Zero-range trimers of two identical ³⁹K bosons and one ⁷Li atom

Two identical ³⁹K bosons and one ⁷Li atom are at rest in the continuum, with orbital angular momentum L = 0. Units are such that ħ²/2m = 7/39 and 1. The ³⁹K–⁷Li and ³⁹K–³⁹K pairs have zero-range s-wave forces, which act only while the third particle's wave number q is below Λ = 1. The scattering length is a₁ = −30, −100, −3000, ∞, 1000, 100 or 20 for the first, with a₂ = −300. Enclose the trimers' energies E = −B.

Bounds and ranges are rounded outwards (lower ends down, upper ends up), with λ and each entry of Schur's maximum rounded up. Percentage excesses come from the printed bounds.

Counting levels. Below the dimer threshold, the number of levels under −B equals the number of eigenvalues above 1 of the Skorniakov–Ter-Martirosian kernel K(q, q′) on 0 < q < Λ (Birman–Schwinger). With k = ħ²/2m, a pair ij and its spectator l have kinetic energy κp² + νq², where κ = kᵢ + kⱼ and ν = kₗ + kᵢkⱼ/κ, and d(q) is the pair's inverse scattering amplitude. Passing a particle k from a pair κ to a pair κ′ contributes w/(π sin φ) times the Legendre function Q₀(z) = artanh(1/z), where sin φ = k/√(κκ′) and w counts the exchanges:
³⁹K–⁷Li has κ = 46/39 and ν ≈ 0.3317, so d₁(q) = √(0.2812q² + (39/46)B) − 1/a₁;
³⁹K–³⁹K has κ = 14/39 and ν = 85/78, so d₂(q) = √((85/28)q² + (39/14)B) − 1/a₂;
w = 1 and sin φ ≈ 0.8478 give K₁₁ ≈ 0.3754 Q₀[((46/39)q² + (46/39)q′² + B)/(2qq′)]/√(d₁(q) d₁(q′));
w = √2 and sin φ ≈ 0.2758 give K₁₂ ≈ 1.632 Q₀[((14/39)q² + (46/39)q′² + B)/((14/39)qq′)]/√(d₁(q) d₂(q′)).
K is symmetric, and its other blocks vanish. These decimals are rounded, and everything is calculated from the unrounded κ, ν and sin φ.

Scale invariance. At B = 1/a = 0 and without the cut-off, each block multiplies q^(is − 1/2) by 2w sinh(φs)/[s sin 2φ cosh(πs/2)], with q measured in units of √κ. At s = 0 these form the matrix [2.2507, 1.4906; 1.4906, 0], whose top eigenvalue is at most λ = 2.994. It falls to 1 at s₀ ∈ [1.23190, 1.23191], so when every a is infinite there is an Efimov tower, with energy ratios tending to exp(2π/s₀) ≈ 164.1. Since Q₀ is positive and falls as B grows, Schur's test rules out levels below −B if d(q) ≥ λq√(ν/κ) for all q < Λ. Take a₁ = ∞. The worst q is Λ, so B ≤ max of κ(λΛ√(ν/κ) + 1/a)² − νΛ², that is of 2.65 and 8.67.

Sharper tests. A trace of K² or K⁴ below 1 also excludes levels. For two-sided bounds, K is interpolated at n Gauss points on each of about 7 panels (more at shallower depths). Analyticity bounds the error in the Hilbert–Schmidt norm by a δ ∝ 3⁻ⁿ, and no eigenvalue moves by more. For the lowest level:
test | B ≥ | B ≤ | its excess over the best lower bound | time
Schur's test | – | 8.67 | 18869% | <0.01 s
tr K² < 1 | – | 0.0521 | 14% | 0.09 s
tr K⁴ < 1 | – | 0.045868 | 0.35% | 0.09 s
n = 7, δ ≈ 0.074 | 0.033 | 0.062 | 36% | 0.1 s
n = 10, δ ≈ 0.0027 | 0.0451 | 0.0463 | 1.3% | 0.1 s
n = 14, δ ≈ 3.4×10⁻⁵ | 0.045699 | 0.045713 | 0.016% | 0.2 s
n = 19, δ ≈ 1.4×10⁻⁷ | 0.04570576 | 0.04570589 | 0.00028% | 0.2 s
At that level K's largest eigenvalues in size are about 1.000, −0.239, 0.181, 0.042 and −0.025; all but the 1 are slack in the traces. The leading eigenvector is 81% ³⁹K–⁷Li and 19% ³⁹K–³⁹K. As the depth below threshold shrinks, the three highest eigenvalues rise (uncertified; the trace runs over all, unrounded):
depth | first | second | third | tr K²
5 | 0.0244 | 9.7×10⁻⁵ | 7.7×10⁻⁷ | 0.0006226
0.5 | 0.2827 | 0.0149 | 0.00131 | 0.08473
0.05 | 0.9713 | 0.1703 | 0.0391 | 1.029
0.005 | 1.608 | 0.5085 | 0.1718 | 3.034
0.0005 | 2.021 | 0.8922 | 0.3809 | 5.335
5×10⁻⁶ | 2.429 | 1.510 | 0.8606 | 9.752
5×10⁻⁸ | 2.560 | 1.846 | 1.247 | 13.27

The spectrum, with n = 19 (14 for the last column) and up to five levels. Depths are measured from the threshold.
a₁ | threshold B | depths of the levels | any other is shallower than
−30 | 0 | [0.03481, 0.03482] | 3×10⁻¹⁰
−100 | 0 | [0.04227, 0.04228]; [4.176×10⁻⁵, 4.178×10⁻⁵] | 3×10⁻¹⁰
−3000 | 0 | [0.04558, 0.04559]; [0.0002434, 0.0002435]; [4.686×10⁻⁷, 4.687×10⁻⁷] | 3×10⁻¹⁰
∞ | 0 | [0.04570, 0.04571]; [0.0002531, 0.0002532]; [1.134×10⁻⁶, 1.135×10⁻⁶]; [3.081×10⁻⁹, 3.082×10⁻⁹] | 3×10⁻¹⁰
1000 | 1.179×10⁻⁶ | [0.04605, 0.04606]; [0.0002819, 0.0002820]; [3.163×10⁻⁶, 3.164×10⁻⁶]; [1.367×10⁻⁸, 1.368×10⁻⁸] | 3×10⁻¹⁰
100 | 0.0001179 | [0.04915, 0.04916]; [0.0005113, 0.0005114]; [5.096×10⁻⁶, 5.097×10⁻⁶] | 1×10⁻⁸
20 | 0.002949 | [0.06201, 0.06202]; [0.001015, 0.001016] | 3×10⁻⁷
At a₁ = −30, −100 and −3000 the trimer is Borromean, as no pair binds.